Quantum Max Cut on a graph with 12 vertices and 18 edges

On 12 qubits, hᵢⱼ = (1 − SWAPᵢⱼ)/2 projects on a singlet. Bound the top eigenvalue λ of Σ hᵢⱼ over the 18 edges 1–2, 1–6, 2–3, 2–7, 2–11, 3–4, 3–6, 4–5, 5–6, 5–8, 6–7, 6–12, 7–8, 8–9, 8–10, 9–10, 10–11, 11–12.

Bounds are rounded outwards (lower ones down, upper ones up). Percentages come from the printed bounds, and the share of λ that the matching achieves is rounded down.

Any state's score bounds λ from below. A maximum cut, {1,3,5,7,9,11,12} | {2,4,6,8,10}, misses 8–10, 11–12, and scores 16/2 as a product state. Singlets on the matching 1–6, 2–7, 3–4, 5–8, 9–10, 11–12 leave 1/4 on the other edges, and score 6 + 12/4 = 9.

From above, a star of d edges has Σh ≤ (d+1)/2, so the positive parts of 2⟨h⟩ − 1 form a fractional matching. Its dual, yᵢ + yⱼ ≥ 1 with y = 1 on {2,4,6,8,10,12} (0 elsewhere), gives λ ≤ (18 + 6)/2 = 12.

Squares of Hermitian operators are nonnegative, and expand by h² = h and {hᵢⱼ, hᵢₖ} = (hᵢⱼ + hᵢₖ − hⱼₖ)/2.
  (6 − 3(h₁,₂ + h₂,₃ + h₂,₇) − h₂,₁₁)² = 36 − 16.5(h₁,₂ + h₂,₃ + h₂,₇) − 6.5h₂,₁₁ − 4.5(h₁,₃ + h₁,₇ + h₃,₇) − 1.5(h₁,₁₁ + h₃,₁₁ + h₇,₁₁), weight 5
  (3 − 2(h₃,₄ + h₄,₅))² = 9 − 6(h₃,₄ + h₄,₅) − 2h₃,₅, weight 14
  (3 − (h₁,₆ + h₃,₆ + h₅,₆ + h₆,₇ + h₆,₁₂))² = 9 − 3(h₁,₆ + h₃,₆ + h₅,₆ + h₆,₇ + h₆,₁₂) − 0.5(h₁,₃ + h₁,₅ + h₁,₇ + h₁,₁₂ + h₃,₅ + h₃,₇ + h₃,₁₂ + h₅,₇ + h₅,₁₂ + h₇,₁₂), weight 28
  (3 − 2(h₅,₈ + h₇,₈))² = 9 − 6(h₅,₈ + h₇,₈) − 2h₅,₇, weight 14
  (7 − 2h₂,₁₁ − 4(h₁₀,₁₁ + h₁₁,₁₂))² = 49 − 16h₂,₁₁ − 28(h₁₀,₁₁ + h₁₁,₁₂) − 4(h₂,₁₀ + h₂,₁₂) − 8h₁₀,₁₂, weight 3
  (3 − 2(h₈,₉ + h₈,₁₀ + h₉,₁₀))² = 9 − 6(h₈,₉ + h₈,₁₀ + h₉,₁₀), weight 14
The weighted sum is ≥ 0, with constant 5×36 + 14×9 + 28×9 + 14×9 + 3×49 + 14×9 = 957. Dropping non-edges, each coefficient of −h should reach 84:
  1–2: 5×16.5 = 82.5, short by 1.5
  1–6: 28×3 = 84
  2–3: 5×16.5 = 82.5, short by 1.5
  2–7: 5×16.5 = 82.5, short by 1.5
  2–11: 5×6.5 + 3×16 = 80.5, short by 3.5
  3–4: 14×6 = 84
  3–6: 28×3 = 84
  4–5: 14×6 = 84
  5–6: 28×3 = 84
  5–8: 14×6 = 84
  6–7: 28×3 = 84
  6–12: 28×3 = 84
  7–8: 14×6 = 84
  8–9: 14×6 = 84
  8–10: 14×6 = 84
  9–10: 14×6 = 84
  10–11: 3×28 = 84
  11–12: 3×28 = 84
Since h ≤ 1, λ ≤ (957 + 8)/84 < 11.4881.

Diagonalization certifies 10.6604 ≤ λ ≤ 10.6605. Measured from the lower end, the stars are 13% off and these squares 7.8%. At level k of a hierarchy, a semidefinite program finds the best sum of squares of degree-k polynomials in Paulis or swaps:
  Pauli level 1 (66 moments): λ ≤ 15.8413, 49% off
  swap level 1 (1551 moments, 1 s): λ ≤ 10.8145, 1.4% off
  Pauli level 2 (1551 moments, 2 s): λ ≤ 10.7054, 0.42% off

Uncertified ⟨h⟩ at swap level 1 (in brackets, the top eigenstate): 0.71 (0.75) on 1–2, 0.61 (0.64) on 1–6, 0.58 (0.58) on 2–3, 0.60 (0.58) on 2–7, 0.40 (0.33) on 2–11, 0.74 (0.74) on 3–4, 0.58 (0.59) on 3–6, 0.69 (0.68) on 4–5, 0.58 (0.59) on 5–6, 0.66 (0.68) on 5–8, 0.58 (0.59) on 6–7, 0.48 (0.32) on 6–12, 0.72 (0.74) on 7–8, 0.41 (0.26) on 8–9, 0.28 (0.26) on 8–10, 0.78 (0.92) on 9–10, 0.63 (0.52) on 10–11, 0.78 (0.90) on 11–12.

By the printed squares alone, the matching achieves 9/11.4881 ≥ 78.3% of λ.